Lehmann's bounds on two ¹Σ⁺ levels of two electrons on three charges 3/4 (line with spacings R and 5R/4, R = 2 bohr)

Two electrons move in the continuum around fixed point charges: X(1), X(2) and X(3) lie on a line in that order, with spacings R and 5R/4, where R = 2. In atomic units Ĥ = h₁ + h₂ + 1/r₁₂, with h = −∇²/2 − (3/4)/r_X(1) − (3/4)/r_X(2) − (3/4)/r_X(3). Energies omit the Coulomb energy among the centres, (9/16)/2 + (9/16)/2.5 + (9/16)/4.5 ≈ 0.631. The point group is C∞v, of whose rotations about the z axis only multiples of 45° are used to sort the states. In the sector ¹Σ⁺ (totally symmetric), the levels are E₀ ≤ E₁ ≤ …, with each multiplet counted once. Enclose the lowest few together.

Energy bounds are rounded outwards (lower ones and ρ down, upper ones up), and certified gaps are rounded up. The height above E₀ and its percentage come from the printed bounds.

The states of h below −0.121 are counted by the eigenvalues above 1 of its Birman–Schwinger kernel. Expanding that in 1518 Sturmians, with a bound on the rest, shows that eigenvalue number 31 is at most 0.959, so there are only 30: 10×σ + 6×π + 3×δ + φ. Gaussian orbitals |i⟩ approximate those, and 5×σ + 3×π + δ more allow for correlation. Bounds on their residuals prove h ≥ Σ eᵢ|i⟩⟨i| − 0.121(1 − P), where P projects on all 43. These are the main ones used below, with their radius about the centre of charge, their mean inverse distance from each kind of centre (which shows where they sit) and their e:

orbital | √⟨r²⟩ | ⟨1/r_X(1)⟩ | ⟨1/r_X(2)⟩ | ⟨1/r_X(3)⟩ | e
1σ | 1.93 | 0.59 | 0.82 | 0.41 | −0.9535
2σ | 2.81 | 0.51 | 0.43 | 0.65 | −0.6945
3σ | 3.66 | 0.44 | 0.51 | 0.40 | −0.4456
4σ | 4.8 | 0.29 | 0.26 | 0.27 | −0.3351
5σ | 6.3 | 0.21 | 0.21 | 0.24 | −0.2772
6σ | 8.0 | 0.18 | 0.21 | 0.17 | −0.2135

Without repulsion a configuration has its bare energy, the sum of its e. A state with an electron outside P is only known to lie above −0.9535 − 0.121 = −1.0745, a ceiling on every bound from these orbitals. Bazley's projection restores part of the repulsion: by Cauchy–Schwarz, 1/r₁₂ is at least the operator that is (Q r₁₂ Q)⁻¹ on a set Q of configurations and 0 elsewhere, so that replacement lowers every level.

Alone in Q, a configuration is lifted by 1/⟨r₁₂⟩, which is less than its true ⟨1/r₁₂⟩, while the others stay at their bare energies. The lowest few are:

sector | configuration | bare | ⟨r₁₂⟩ | bare + 1/⟨r₁₂⟩ | ⟨1/r₁₂⟩
¹Σ⁺ | (1σ)² | −0.9535 − 0.9535 = −1.9070 | 2.429 | −1.50 | 0.547
¹Σ⁺ | 1σ 2σ | −0.9535 − 0.6945 = −1.6480 | 2.619 | −1.27 | 0.507
¹Σ⁺ | 1σ 3σ | −0.9535 − 0.4456 = −1.3991 | 3.578 | −1.12 | 0.441
¹Σ⁺ | (2σ)² | −0.6945 − 0.6945 = −1.3890 | 3.465 | −1.10 | 0.426
¹Σ⁺ | 1σ 4σ | −0.9535 − 0.3351 = −1.2886 | 4.795 | −1.08 | 0.269
¹Σ⁺ | 1σ 5σ | −0.9535 − 0.2772 = −1.2307 | 6.236 | −1.07 | 0.212
¹Σ⁺ | 1σ 6σ | −0.9535 − 0.2135 = −1.1670 | 7.638 | −1.04 | 0.188

That projection supplies a ρ ≤ Eₙ. Take the lowest n Ritz functions ψ of K correlated Gaussians, with upper bounds λ and residuals r = (Ĥ − λ)ψ. If their matrix of (Ĥ − x)(Ĥ − ρ) has k negative eigenvalues, then at least k levels lie between x and ρ, so Eₙ₋ₖ > x. That is Lehmann's bound. Even with half its kinetic energy, h is certified to stay above −1.3. So with T the electrons' kinetic energy and any s > 0, Ĥ + c ≥ (T + s)/2 for c = 2.6 + s/2. Dividing the product by Ĥ + c gives a weighted bound, in which (ρ + c)μ takes the place of ‖r‖² when x is near λ, for a certified μ ≥ 2⟨r|(T + s)⁻¹|r⟩. For comparison, "one by one" estimates the gap from applying that to single functions from the top down, each taking as its ρ the better of the result for the level above and Bazley's bound on it.

¹Σ⁺ has 15·16/2 (σ⊗σ) + 9·10/2 (π⊗π) + 4·5/2 (δ⊗δ) + 1·2/2 (φ⊗φ) = 176 configurations. With Q made from the lowest orbitals:

orbitals | size of Q | E₀ ≥ | E₁ ≥ | E₂ ≥
1 | 1 | −1.6480 | −1.4954 | −1.3991
2 | 3 | −1.4930 | −1.3991 | −1.2886
3 | 6 | −1.4874 | −1.2886 | −1.2592
5 | 7 | −1.4848 | −1.2886 | −1.2592
8 | 13 | −1.4836 | −1.2552 | −1.2307
13 | 22 | −1.4822 | −1.2536 | −1.1670
18 | 47 | −1.4810 | −1.2528 | −1.1134
30 | 83 | −1.4801 | −1.2514 | −1.1123
36 | 121 | −1.4780 | −1.2430 | −1.1080
43 | 176 | −1.4700 | −1.2385 | −1.1022

Take n = 2, ρ = −1.103, s = 0.5 and c = 2.85. In brackets is each Ritz value's gap to its weighted lower bound, with both rounded outwards:

K | λ₀ | λ₁ | seconds
8 | −1.440 (0.387) | −1.200 (0.451) | 0.5
16 | −1.454 (0.074) | −1.218 (0.250) | 1.0
32 | −1.459 (0.019) | −1.225 (0.071) | 1.9
64 | −1.4609 (0.0033) | −1.227 (0.014) | 4.3
128 | −1.46121 (0.00044) | −1.2280 (0.0016) | 12
256 | −1.461245 (0.000040) | −1.22808 (0.00018) | 46

At K = 256, the certified gaps compare with the estimates from the matrix's diagonal alone:

level | ‖r‖²/(ρ − λ) | unweighted gap | μ(ρ + c)/(ρ − λ) | weighted gap | one by one
E₀ | 0.00874/0.358245 ≈ 0.024 | 0.025 | 7.99×10⁻⁶·1.747/0.358245 ≈ 3.9×10⁻⁵ | 0.000040 | 5.6×10⁻⁵
E₁ | 0.00887/0.12508 ≈ 0.071 | 0.071 | 1.17×10⁻⁵·1.747/0.12508 ≈ 0.00016 | 0.00018 | 0.00016

level | leading configurations (uncertified) | best enclosure | height above E₀
E₀ | (1σ)² 83%, 1σ 3σ 7% | [−1.461285, −1.461245] | —
E₁ | 1σ 2σ 78%, 1σ 5σ 10% | [−1.22826, −1.22808] | [0.232985, 0.233205] (±0.047%)